When does the finite-range well (1 − r)/√r first bind in two dimensions, |m| = 1? Pointwise and averaged bounds

Take H = −∇² − g v(r) (ħ = 1, mass ½) in the continuum in two dimensions, with v(r) = (1 − r)/√r for r < 1 and v = 0 beyond. Bound states with |m| = 1 appear at g = g₁, g₂, …. Write the radial function at zero energy as r f, and bound g₁ by iterating from f₀ = 1. Compare the start 1 − r²/2, and the case of |m| = 2.

Bounds are rounded outwards (lower ones down, upper ones up), and Temple's parameter ρ is rounded down. Errors and gaps come from the printed numbers.

Let h = Gf be the bounded solution of −h″ − 3h′/r = v f on r ≤ 1 with h′(1) = −2h(1), which joins on to the radial function 1/r outside. G has a positive kernel and eigenvalues 1/gⱼ, so g₁ lies between the extremes of f/Gf for any positive f (Collatz–Wielandt). Put fₙ₊₁ = Gfₙ.

v f₀ = 1/√r − √r
f₁ = 2/15 − 4r^(3/2)/21 + 4r^(5/2)/45
f₀/f₁ has its minimum 1/(2/15) = 15/2 = 7.5 at r = 0, and has its maximum 1/(2/63) = 63/2 = 31.5 at r = 1.
v f₁ = 2/(15√r) − 2√r/15 − 4r/21 + 88r²/315 − 4r³/45
f₂ = 19/1575 − 8r^(3/2)/315 + 8r^(5/2)/675 + 4r³/315 − 11r⁴/945 + 4r⁵/1575
f₁/f₂ has its minimum (2/15)/(19/1575) = 210/19 ≈ 11.053 at r = 0, and has its maximum (2/63)/(2/945) = 15 at r = 1.
v f₂ = 19/(1575√r) − 19√r/1575 − 8r/315 + 176r²/4725 + 4r^(5/2)/315 − 8r³/675 − 23r^(7/2)/945 + 67r^(9/2)/4725 − 4r^(11/2)/1575
f₃ = 9794/10135125 − 76r^(3/2)/33075 + 76r^(5/2)/70875 + 8r³/4725 − 22r⁴/14175 − 16r^(9/2)/36855 + 8r⁵/23625 + 92r^(11/2)/155925 − 268r^(13/2)/1044225 + 16r^(15/2)/448875
f₂/f₃ has its minimum (19/1575)/(9794/10135125) = 122265/9794 ≈ 12.484 at r = 0, and has its maximum (2/945)/(64768/416645775) = 440895/32384 ≈ 13.615 at r = 1. Then f₄ is found in the same way, but not written out.

G is symmetric, so aᵢ₊ⱼ = ∫₀¹ r³ v fᵢ fⱼ dr depends only on i + j, and each aₖ/aₖ₊₁ is a Rayleigh quotient above g₁.
a₀ = 2/7 − 2/9 = 4/63 ≈ 0.06349206
a₁ = 4/105 − 4/135 − 4/105 + 44/945 − 4/315 = 4/945 ≈ 0.004232804, a₀/a₁ = 15
a₂ = 129536/416645775 ≈ 0.0003109020, a₁/a₂ = 440895/32384 ≈ 13.61459
a₃ ≈ 0.00002333440, a₂/a₃ = 2914560/218749 ≈ 13.32376
a₄ ≈ 1.761120×10⁻⁶, a₃/a₄ ≈ 13.24975

Temple's inequality needs a number ρ ≤ g₂. Here Tr G = ∫₀¹ r v dr/2 = 2/15 ≈ 0.13333, so g₁ ≤ a₁/a₂ ≤ 13.62 gives g₂ ≥ 1/(2/15 − 1/13.62) ≥ 16.6. Likewise Tr G² = 2/315 ≈ 0.0063492 gives g₂ ≥ 32.3. With ρ = 32.3, g₁ ≥ (ρaₖ₊₁ − aₖ)/(ρaₖ₊₂ − aₖ₊₁) if the numerator is positive, and k = 0 gives about 0.0732275/0.00580933. The row for fₙ gives the extremes of fₙ₋₁/fₙ, and then Temple's lower and Rayleigh's upper bound from the unrounded moments up to a₂ₙ, each pair with its relative gap.

iterate | least ratio | greatest | gap/g₁ | Temple | Rayleigh | gap/g₁
f₁ | 7.5 | 31.5 | 182% | 12.60 | 13.62 | 7.7%
f₂ | 11.0 | 15.0 | 30% | 13.198 | 13.250 | 0.39%
f₃ | 12.48 | 13.62 | 8.6% | 13.2200 | 13.2240 | 0.030%
f₄ | 12.98 | 13.33 | 2.6% | 13.22159 | 13.22192 | 0.0025%

A validated node count gives 13.221732 < g₁ < 13.221733, and g₂ ≈ 46.25. Measured from the middle of that interval, the last step divided the least ratio's error by 3.1 and Rayleigh's by 12. Knowing g₂ ≥ 46.2 would raise Temple's bound at f₂ to 13.2199, and cut its error from 0.18% to 0.014%.

Starting instead from f₀ = 1 − r²/2:
v f₀ = 1/√r − √r − r^(3/2)/2 + r^(5/2)/2
f₁ = 37/315 − 4r^(3/2)/21 + 4r^(5/2)/45 + 2r^(7/2)/77 − 2r^(9/2)/117
f₀/f₁ has its minimum 1/(37/315) = 315/37 ≈ 8.5135 at r = 0, and has its maximum (1/2)/(223/9009) = 9009/446 ≈ 20.200 at r = 1.
v f₁ = 37/(315√r) − 37√r/315 − 4r/21 + 88r²/315 − 218r³/3465 − 388r⁴/9009 + 2r⁵/117
f₂ = 764/75075 − 148r^(3/2)/6615 + 148r^(5/2)/14175 + 4r³/315 − 11r⁴/945 + 218r⁵/121275 + 97r⁶/108108 − 2r⁷/7371
f₁/f₂ has its minimum (37/315)/(764/75075) = 26455/2292 ≈ 11.542 at r = 0, and has its maximum (223/9009)/(19589/11351340) = 280980/19589 ≈ 14.344 at r = 1.
a₀ = 2/7 − 2/9 − 2/11 + 2/13 + 1/30 − 1/34 = 30203/765765 ≈ 0.03944160
a₁ = 8018/2837835 ≈ 0.002825393, a₀/a₁ = 1902789/136306 ≈ 13.95969
a₂ ≈ 0.0002107236, a₁/a₂ ≈ 13.40805
So a₁/a₂ gives g₁ ≤ 13.41, an error of 1.4% instead of 3.0%, and f₁/f₂ lies between 11.5 and 14.4, a gap of 22% instead of 30%.

For |m| = 2, the radial function is r²f, −h″ − 5h′/r = v f with h′(1) = −4h(1), and aᵢ₊ⱼ = ∫₀¹ r⁵ v fᵢ fⱼ dr. From f₀ = 1:
v f₀ = 1/√r − √r
f₁ = 1/15 − 4r^(3/2)/33 + 4r^(5/2)/65
f₀/f₁ has its minimum 1/(1/15) = 15 at r = 0, and has its maximum 1/(1/143) = 143 at r = 1.
v f₁ = 1/(15√r) − √r/15 − 4r/33 + 392r²/2145 − 4r³/65
f₂ = 173/64350 − 4r^(3/2)/495 + 4r^(5/2)/975 + 4r³/693 − 49r⁴/8580 + 4r⁵/2925
f₁/f₂ has its minimum (1/15)/(173/64350) = 4290/173 ≈ 24.798 at r = 0, and has its maximum (1/143)/(5/36036) = 252/5 = 50.4 at r = 1.
a₀ = 2/11 − 2/13 = 4/143 ≈ 0.02797203
a₁ = 2/165 − 2/195 − 4/231 + 49/2145 − 4/585 = 5/9009 ≈ 0.0005550006, a₀/a₁ = 252/5 = 50.4
a₂ ≈ 0.000013433035, a₁/a₂ = 3187041/77138 ≈ 41.31610
a₃ ≈ 3.4622008×10⁻⁷, a₂/a₃ ≈ 38.79912
a₄ ≈ 9.1340048×10⁻⁹, a₃/a₄ ≈ 37.90452
Tr G³ = 547/25765740 ≈ 0.000021230 and g₁ ≤ a₁/a₂ ≤ 41.32 allow ρ = 52.1. Temple's quotient at f₂ is about (4.60503×10⁻⁶)/(1.29662×10⁻⁷), so the moments give 35.5 ≤ g₁ ≤ 37.91, while f₁/f₂ lies between 24.7 and 50.4. These gaps are 6.5% and 69% of the node count's g₁ ≈ 37.30.